Ground-space overlaps and the gap of a 5-state chain with a matrix-product ground state

On an infinite chain with the states |0⟩, |1⟩, |2⟩, |3⟩, |4⟩, Ω has amplitudes ⋯A(s₁)A(s₂)⋯, where
A(0) = [[1,0,0], [0,1,0], [0,1,1]]
A(1) = [[0,0,0], [1,0,0], [0,0,0]]
A(2) = [[1,0,0], [0,1,0], [0,−1,−1]]
A(3) = [[0,1,0], [0,0,0], [−1,0,0]]
A(4) = [[0,0,0], [0,0,1], [0,0,0]]
In H = Σhᵢ, each h projects 2 adjacent sites on the kernel of their density matrix in Ω. Bound the bulk gap Δ.

All bounds are rounded outwards (lower ones down, upper ones up). Percentages come from the printed bounds.

The entries of A(s₁)A(s₂) give the 2-site states that occur in Ω:
(1,1): |00⟩ + |02⟩ + |20⟩ + |22⟩ + |31⟩
(1,2): |03⟩ + |23⟩ + |30⟩ + |32⟩
(1,3): |34⟩
(2,1): |01⟩ + |10⟩ + |12⟩ + |21⟩ − |43⟩
(2,2): |00⟩ + |02⟩ + |13⟩ + |20⟩ + |22⟩ + |40⟩ − |42⟩
(2,3): |04⟩ + |24⟩ + |40⟩ − |42⟩
(3,1): |01⟩ − |03⟩ − |21⟩ + |23⟩ − |30⟩ − |32⟩
(3,2): 2|00⟩ − 2|20⟩ − |33⟩
(3,3): |00⟩ − |02⟩ + |04⟩ − |20⟩ + |22⟩ − |24⟩
They span 9 of 25 dimensions. Products of length 2 span all 3×3 matrices and 3 sites have exactly 9 zero-energy states. So on any longer stretch those differ only by their end indices, and Ω is the infinite chain's only one.

Lower bounds. Let εₘ be the least nonzero level of m consecutive terms with open ends. Terms more than 1 apart commute, so their products are ≥ 0, and ‖h‖ ≤ 1. Squaring the block and adding its translates, as Knabe did, then gives Δ ≥ (mεₘ − 1)/(m − 1), which no length below makes positive. A semidefinite program also finds a γ for which H² − γH splits into positive m-term pieces and positive distant products, so Δ ≥ γ.
m | largest matrix | εₘ ≥ | unknowns in the program | γ | seconds
2 | 58 | 0.1713 | 46 | fails (≈ −0.35) | 0.09
3 | 303 | 0.1494 | 2872 | 0.0524 | 12

The transfer map E(X) = ΣA(s)XA(s)ᵀ is [[2,1,0,0,0], [1,2,0,0,1], [0,0,0,0,0], [0,0,0,0,0], [1,2,2,2,2]] on X₁₁,X₂₂,X₂₃,X₃₂,X₃₃ and [[2,0], [−1,0]] on X₁₂,X₃₁ (likewise transposed). From x⁴(x − 2)²(x³ − 6x² + 9x − 3) = 0 its top eigenvalue is λ = 3.879, with left eigenvector L = [[1,0,0], [0,1.227,0.3365], [0,0.3365,0.6527]] and right R = diag(1, 1.879, 2.532). The next in modulus is 2, so the correlation length is 1.51.

Inner products of n-site ground states are entries of Eⁿ, here block by block:
E²: [[5,4,0,0,1], [5,7,2,2,4], [0,0,0,0,0], [0,0,0,0,0], [6,9,4,4,6]]; [[4,0], [−2,0]]
E³: [[15,15,2,2,6], [21,27,8,8,15], [0,0,0,0,0], [0,0,0,0,0], [27,36,12,12,21]]; [[8,0], [−4,0]]
They fix δ = ‖G_XY G_YZ − G_XYZ‖, where G projects on the zero-energy states of adjacent stretches X, Y, Z. Following Fannes, Nachtergaele and Werner, cover the chain by blocks XY of m terms, s = |X| = |Z| sites apart. Each is at least εₘ(1 − G), and those projectors add up to an operator with gap at least 1 − 2δ. Averaging over the s placements gives Δ ≥ (s/m)εₘ(1 − 2δ):
2+1+2 sites: δ ≤ 0.692, no bound
2+2+2 sites: δ ≤ 0.385, Δ ≥ (2/3)·0.1494·0.23 ≥ 0.0229
Nachtergaele's martingale method instead sorts an excitation by the leftmost site Z at which it leaves the ground space. If YZ has n sites and m terms, X is infinite and δ√n < 1, then Δ ≥ εₘ(1 − δ√n)²/m:
∞+2+1 sites: δ ≤ 0.364, δ√3 ≤ 0.631, Δ ≥ 0.1713·0.369²/2 ≥ 0.0116
∞+3+1 sites: δ ≤ 0.187, δ√4 ≤ 0.374, Δ ≥ 0.1494·0.626²/3 ≥ 0.0195

One site has density matrix [[0.387,0,0.022,0,0.044], [0,0.064,0,−0.017,0], [0.022,0,0.256,0,−0.044], [0,−0.017,0,0.132,0], [0.044,0,−0.044,0,0.161]]. A single mode Σₓe^(ikx)(Oₓ − ⟨O⟩)Ω is orthogonal to Ω, so Δ is at most its energy f/S, where f and S are the Fourier sums over all x of ⟨O₀†HOₓ⟩ and of the connected Cₓ = ⟨O₀†Oₓ⟩. Cₓ and S come from unrounded values. The 9 best distinct bounds from the |s⟩⟨t|, with k the best multiple of π/2 or π/3 for each O:
O | ⟨O⟩ | C₀, C₁, C₂ | f | k | S | Δ ≤
|0⟩⟨1| | 0 | 0.0638, 0.0209, 0.0108 | 0.0600 + 0.00612 cos k | 0 | 0.150 | 0.441
|0⟩⟨2| | 0.0221 | 0.255, 0.0490, 0.0228 | 0.2566 − 0.006389 cos k | 0 | 0.4301 | 0.582
|0⟩⟨3| | 0 | 0.132, 0.0339, 0.0172 | 0.1290 − 0.0005494 cos k | 0 | 0.2706 | 0.475
|2⟩⟨0| | 0.0221 | 0.387, 0.0490, 0.0228 | 0.3522 − 0.02908 cos k | 0 | 0.5616 | 0.576
|2⟩⟨1| | 0 | 0.0638, 0.0119, 0.00615 | 0.0551 − 0.000525 cos k | 0 | 0.113 | 0.483
|2⟩⟨3| | 0 | 0.132, 0.0164, 0.00875 | 0.130 − 0.00558 cos k | 0 | 0.201 | 0.620
|3⟩⟨0| | 0 | 0.387, 0.0339, 0.0172 | 0.439 − 0.0552 cos k | 0 | 0.526 | 0.730
|3⟩⟨1| | −0.0175 | 0.0635, −0.000306, −0.000306 | 0.0777 − 0.0299 cos k | 0 | 0.0611 | 0.783
|4⟩⟨4| | 0.161 | 0.135, −0.0261, −0.00462 | 0.1098 − 0.05352 cos k | π/3 | 0.1164 | 0.714
Optimizing a plane wave of one tensor that replaces the A's on 1, 2, 3 sites (36, 180, 900 parameters, 7 s) gives Δ ≤ 0.110, 0.101, 0.0996 at k = 0.

So 0.0524 ≤ Δ ≤ 0.0996, a width of 47% of the upper bound. Overlapping blocks reach 23% of the upper bound, and the martingale method 20%.